Moment bounds for a ligand-bridged ring of ions of spin 1, 1/2 and 1/2

The cluster has seven orbitals and 10 electrons, with model parameters in eV:
- ion A: orbitals d₁ and d₂ at ε = −6.4; U = 5, J = 0.8
- ligands L, M and P: orbital p at ε = −4; U = 4
- ions B and C: orbital d₁ at ε = −3; U = 5
Each atom has Σ εᵢnᵢ + U Σ nᵢ↑nᵢ↓, plus Kanamori's (U − 5J/2)nᵢnⱼ − 2J Sᵢ·Sⱼ + J(c†ᵢ↑c†ᵢ↓cⱼ↓cⱼ↑ + h.c.) for each pair of its orbitals. The hopping −t Σσ (c†ᵢσ cⱼσ + h.c.) has t = 1.5 for A(d₁)–L(p), B(d₁)–L(p), B(d₁)–M(p), C(d₁)–M(p), C(d₁)–P(p) and A(d₁)–P(p); t = −0.5 for L(p)–M(p), M(p)–P(p) and P(p)–L(p).

E(S) is this finite model's lowest energy with total spin S, measured from −28.2 eV, the rounded minimum without hopping. Do high-degree operators on single atoms or bilinears between atoms give the better lower bound?

Bounds are rounded outwards (lower ones down, upper ones up). Gaps and percentages come from the printed numbers, and those marked ≤ are rounded up.

Writing n(s) for n electrons with spin s, the interacting atoms have these lowest energies at and near their fillings:
- A: 1(1/2) at −6.4; 2(0) at −8.6; 2(1) at −10.2; 3(1/2) at −8.2
- L, M and P: 0(0) at 0; 1(1/2) at −4; 2(0) at −4
- B and C: 0(0) at 0; 1(1/2) at −3; 2(0) at −1

Without hopping, a lowest state has 2(1) on A, 2(0) on L, 1(1/2) on B, 2(0) on M, 1(1/2) on C and 2(0) on P, at −10.2 − 4 − 3 − 4 − 3 − 4. With it, numerical eigenvectors give E(0) ≤ −4.8023, E(1) ≤ −4.8084 and E(2) ≤ −3.9465. For certified lower bounds we minimize ⟨H⟩ over symmetric moments that make ⟨X†Y⟩ positive semidefinite for X and Y in one list for the whole cluster, in a state annihilated by Σnᵢ − 10, by the total Sᶻ − S and S⁺, and by operators that lead to an impossible sector. The list always has 1, c, c† and the bilinears within each atom.

One route adds the bilinears between atoms, which gives the D, Q and G conditions. The other makes each interacting atom's density matrix positive, and adds the spin-½ parts of its cubic operators c†cc and quintic ones c†c†ccc, with adjoints, in which just one orbital, a hopping one, appears an odd number of times. For example, with A's orbitals numbered in order, the commutator of c₁↑ with that atom's energy is −6.4c₁↑ + 5n₁↓c₁↑ + 2.6n₂↑c₁↑ + 3.4n₂↓c₁↑ − 0.8S⁻₂c₁↓ + 0.8c†₁↓c₂↓c₂↑. Spin dressing adds Sᶻc↑ + S⁻c↓, with an ion's spin and another atom's hopping electron.

constraints | moments for each S | seconds | E(0) ≥ | E(1) ≥ | E(2) ≥ | gap/|E(1)|
atomic density matrices | 61, 114, 114 | 0.2 | −6.488 | −6.479 | −3.9466 | 35%
those + cubic | 104, 200, 200 | 0.5 | −5.668 | −5.326 | −3.9466 | 11%
those + cubic + quintic | 128, 248, 248 | 0.6 | −5.583 | −5.280 | −3.9466 | 9.8%
DQG | 245, 595, 595 | 2.8 | −4.8929 | −4.8156 | −3.9466 | 0.15%
DQG + atomic density matrices | 248, 600, 600 | 5.3 | −4.8821 | −4.8156 | −3.9466 | 0.15%
both routes | 290, 684, 684 | 5.6 | −4.8711 | −4.8101 | −3.9466 | 0.035%
both + spin dressing | 409, 943, 943 | 11 | −4.8490 | −4.8101 | −3.9466 | 0.035%

For the triplet, which hopping takes down to −4.81 eV, the atomic route leaves 66 times the gap that DQG does. The trial states put the singlet 6.1 meV above the triplet, but the best bracket on E(0) is 46.7 meV wide, so the table doesn't prove that order. These are some uncertified optimal moments for S = 1, each rounded on its own, where a hop is Σσ (c†c + h.c.).

mean of | first row | with cubic | DQG | last row | trial state, symmetrized
electrons in A(d₁) | 1.000 | 1.175 | 1.216 | 1.213 | 1.216
electrons in A(d₂) | 2.000 | 1.404 | 1.011 | 1.012 | 1.000
electrons in L(p) | 1.609 | 1.636 | 1.704 | 1.706 | 1.708
electrons in B(d₁) | 1.083 | 1.261 | 1.385 | 1.384 | 1.387
electrons in M(p) | 1.616 | 1.625 | 1.596 | 1.595 | 1.594
spin squared on A | 0.750 | 1.190 | 1.653 | 1.655 | 1.670
spin squared on B | 0.688 | 0.537 | 0.436 | 0.436 | 0.434
hop A(d₁)–L(p) | 0.930 | 0.809 | 0.698 | 0.698 | 0.694
hop L(p)–B(d₁) | 0.909 | 0.772 | 0.581 | 0.579 | 0.575
hop L(p)–M(p) | −0.435 | −0.421 | −0.443 | −0.443 | −0.443
hop L(p)–P(p) | −0.421 | −0.421 | −0.546 | −0.544 | −0.545
spin product of A and B | −0.029 | −0.046 | 0.035 | 0.035 | 0.035

Scaling every hopping changes the comparison as follows, leaving out S = 2 (within 1 meV throughout).

S | factor | E(S) ≤ | with cubic | gap | DQG | gap
0 | 0.25 | −0.4209 | −0.4480 | 6.4% | −0.4240 | 0.74%
0 | 0.5 | −1.5350 | −1.789 | 17% | −1.5694 | 2.2%
0 | 2 | −13.3105 | −14.600 | 9.7% | −13.3501 | 0.30%
0 | 4 | −32.0153 | −33.469 | 4.5% | −32.0318 | 0.052%
1 | 0.25 | −0.42126 | −0.4431 | 5.2% | −0.42136 | 0.024%
1 | 0.5 | −1.5377 | −1.725 | 12% | −1.5394 | 0.11%
1 | 2 | −13.43630 | −13.750 | 2.3% | −13.43698 | ≤0.01%
1 | 4 | −32.12407 | −32.264 | 0.44% | −32.12409 | ≤0.01%